A donor in a parabolic dot

The confinement has ω_x = 0.1, ω_y = 0.25 and ω_z = 0.5. In effective atomic units and without spin, H = ½p² + 0.005x² + 0.03125y² + 0.125z² − 1/r. Enclose E, the lowest level with even parity under x → −x, even parity under y → −y and even parity under z → −z, in the 3D continuum.

Bounds, including intermediate ones, are rounded outwards (lower ones down, upper ones up), and each ε up to which W ≥ 0 is proved is rounded down. Gaps and percentages come from the printed numbers.

Expanded, H = H₀ − 1/r with H₀ = ½p² + 0.005x² + 0.03125y² + 0.125z². Its normal modes have Ω = 0.1 along x; Ω = 0.25 along y; Ω = 0.5 along z. So its spectrum in the sector starts at E₀ = 0.425.

Dropping the harmonic terms leaves the Coulomb level n = 1, so E ≥ −1/2. Giving 0.44p² to the attraction puts its level n = 1 at −0.5/0.88. Then H₀ − 0.44p² starts at 0.425·√0.12 ≥ 0.1472. Together, E ≥ −0.4210. From above, the trial function e^(−λr) with nℓ, abs(m) = 1s, 0 has ⟨H⟩ = 0.5λ² − λ + 0.16125/λ², and λ = 1.2 gives E ≤ −0.3680.

To prove E ≥ ε, show that H − ε has no negative eigenvalue. For a share t of the kinetic energy, write H − ε = [t(p² + λ²)/2 − 1/r] + W. The bracket is diagonal in the Sturmians, which are Coulomb functions with the common exponent λ and ⟨1/r⟩ = 1. Its entries are tλn − 1, with n = radial nodes + ℓ + 1, so only the first few are negative. If W ≥ 0, then W ≥ WP(PWP)⁻¹PW for any projector P (Aronszajn), and with P on a few Sturmians that leaves a finite matrix. For one function φ, with w = ⟨s, Wφ⟩ on each Sturmian s, the determinant changes sign, so that one negative eigenvalue is lifted, if ⟨φ, Wφ⟩ + Σw²/(tλn − 1) < 0. Sturmians left out of a table have w = 0.

Take t = 0.722, λ = 1.3 and ε = −0.3872. Then H₀ − 0.361p² starts at 0.425·√0.278 ≥ 0.22408. That is at least ε + tλ²/2 = 0.22289, so W ≥ 0. For the single Sturmian φ with nℓ, abs(m) = 1s, 0,
  Wφ = [0.3614/r − 0.4578 + 0.005x² + 0.03125y² + 0.125z²]φ.
The table has each operator's element between s and φ at λ = 1. By scaling, w is their sum with the weights −0.4578/1.3 ≈ −0.352154, 0.005/1.3³ ≈ 0.00227583, 0.03125/1.3³ ≈ 0.0142239 and 0.125/1.3³ ≈ 0.0568958, plus 0.3614 for s = φ.
s (nℓ, abs(m)) | overlap | x² | y² | z² | w | tλn − 1 | w²/(tλn − 1)
1s, 0 | 1 | 1 | 1 | 1 | 0.082642 | −0.0614 | −0.11123
2s, 0 | −√2/2 | −3√2/2 | −3√2/2 | −3√2/2 | 0.093315 | 0.8772 | 0.0099267
3s, 0 | 0 | √3 | √3 | √3 | 0.12712 | 1.8158 | 0.0088994
3d, 2 | 0 | 3√2/2 | −3√2/2 | 0 | −0.025346 | 1.8158 | 3.54e-4
3d, 0 | 0 | −√6/2 | −√6/2 | √6 | 0.11916 | 1.8158 | 0.0078198
4s, 0 | 0 | −1/2 | −1/2 | −1/2 | −0.036698 | 2.7544 | 4.89e-4
4d, 2 | 0 | −√3/2 | √3/2 | 0 | 0.010347 | 2.7544 | 3.89e-5
4d, 0 | 0 | 1/2 | 1/2 | −1 | −0.048646 | 2.7544 | 8.5915e-4
The last column and ⟨φ, Wφ⟩ = 0.082642 add up to −2.0e-4 < 0. That lifts the bracket's only negative entry, so E ≥ −0.3872.

A mixture φ = Σ c·s does better, at t = 0.72, λ = 1.3 and ε = −0.386. Then H₀ − 0.36p² starts at 0.425·√0.28 ≥ 0.22488. That covers ε + tλ²/2 = 0.2224. With ⟨X⟩ for ⟨s, Xφ⟩ at λ = 1.3,
  w = ⟨s, Wφ⟩ = 0.364·n·c − 0.459⟨1⟩ + 0.005⟨x²⟩ + 0.03125⟨y²⟩ + 0.125⟨z²⟩.
s (nℓ, abs(m)) | c | ⟨1⟩ | ⟨x²⟩ | ⟨y²⟩ | ⟨z²⟩ | w | tλn − 1 | w²/(tλn − 1)
1s, 0 | 20 | 15.93 | 9.281 | 9.281 | 9.281 | 1.465 | −0.064 | −33.53
2s, 0 | −1 | −11.475 | −18.038 | −18.038 | −18.038 | 1.630 | 0.872 | 3.047
3s, 0 | −1 | −1.366 | 9.758 | 9.758 | 9.758 | 1.108 | 1.808 | 0.6790
3d, 2 | 0 | 0 | 17.15 | −17.15 | 0 | −0.4502 | 1.808 | 0.11
3d, 0 | 0 | 0 | −9.902 | −9.902 | 19.80 | 2.116 | 1.808 | 2.476
4s, 0 | 0 | 1.332 | 4.771 | 4.771 | 4.771 | 0.1579 | 2.744 | 0.0091
4d, 2 | 0 | 0 | −0.9872 | 0.9872 | 0 | 0.02591 | 2.744 | 2.4e-4
4d, 0 | 0 | 0 | 0.5700 | 0.5700 | −1.140 | −0.1218 | 2.744 | 0.0054
5s, 0 | 0 | 0 | −6.332 | −6.332 | −6.332 | −1.021 | 3.68 | 0.2833
5d, 2 | 0 | 0 | −6.621 | 6.621 | 0 | 0.1738 | 3.68 | 0.0082
5d, 0 | 0 | 0 | 3.823 | 3.823 | −7.645 | −0.8170 | 3.68 | 0.18
6s, 0 | 0 | 0 | 1.609 | 1.609 | 1.609 | 0.2595 | 4.616 | 0.015
6d, 2 | 0 | 0 | 2.086 | −2.086 | 0 | −0.05476 | 4.616 | 6.5e-4
6d, 0 | 0 | 0 | −1.204 | −1.204 | 2.409 | 0.2575 | 4.616 | 0.014
Here Σ cw = 26.56 and the last column sums to −26.70. Their total is negative, so E ≥ −0.386.

Now P takes all Sturmians with n ≤ N. The upper bound is Rayleigh–Ritz's in the same shells, with its own λ, and both are checked in interval arithmetic.
N | functions | λ | t | lower | upper | gap/binding | seconds, given λ
1 | 1 | 1.3 | 0.722 | −0.3871 | −0.368 | 0.024 | 0.01
2 | 2 | 1.8 | 0.435 | −0.3861 | −0.3758 | 0.013 | 0.01
3 | 5 | 1.4 | 0.6488 | −0.38407 | −0.38306 | 0.0012 | 0.02
5 | 14 | 1.4 | 0.6487 | −0.383867 | −0.383771 | 1.2e-4 | 0.02
7 | 30 | 2 | 0.3616 | −0.3838221 | −0.3838142 | 9.8e-6 | 0.03
10 | 70 | 2 | 0.3616 | −0.383817518 | −0.383817420 | 1.2e-7 | 0.07
The binding energy obeys 0.808817420 ≤ E₀ − E ≤ 0.808817518, and relative gaps use its lower end. The earlier lower bounds fall short of the best upper one by 14% (free atom), 4.6% (shared kinetic energy), 0.42% (one-function projection) and 0.27% (mixture). For a host like ZnSe (mass 0.16, permittivity 9) the energy unit is 53.8 meV, so this level lies about 43.5 meV below E₀.

Perturbation theory from −1/2 adds 0.16125 at first order, and −0.09317 (ℓ = 0) and −0.03980 (ℓ = 2) at second order. Its total, −0.4717, is below the best lower bound by 11% of the binding energy.

At N = 5 and λ = 1.4, a small t leaves more Sturmians with tλn < 1, and a large t makes W ≥ 0 fail sooner:
t | 1/(tλ) | W ≥ 0 is proved up to ε = | lower
0.06 | 11.9 | 0.3532 | none found
0.2 | 3.57 | 0.1841 | −0.3850
0.4 | 1.79 | −0.0628 | −0.38411
0.6487 | 1.10 | −0.38383 | −0.383867
0.82 | 0.871 | −0.6233 | −0.624

The best Ritz function's moments (uncertified), with the first trial's in brackets, are ⟨1/r⟩ ≈ 1.15 (1.20), ⟨x²⟩ ≈ 0.774 (0.694), ⟨y²⟩ ≈ 0.695 (0.694) and ⟨z²⟩ ≈ 0.555 (0.694). The weights of ℓ = 0, 2 and 4 are 0.9943, 0.0056 and 8.7e-5.

Other levels, bounded the same way:
sector | level | lower | upper | level − E ≥ | ≤
even in x, even in y, odd in z | 1 | 0.45856 | 0.45859 | 0.84237 | 0.84241
odd in x, even in y, even in z | 1 | 0.17338 | 0.17342 | 0.55719 | 0.55724
odd in x, even in y, odd in z | 1 | 0.73051 | 0.73053 | 1.11432 | 1.11435

The sector's lowest level of H + gz² is concave in g, and its slope is the mean ⟨z²⟩. So the chords between lower bounds at ±g and E ≤ −0.383817420 enclose that mean.
g | lower at g | lower at −g | mean ≥ | ≤
0.002 | −0.382709530 | −0.384930204 | 0.5539 | 0.5564
0.0001 | −0.383762009 | −0.383873060 | 0.5541 | 0.5564
0.00002 | −0.383806415 | −0.383828642 | 0.550 | 0.562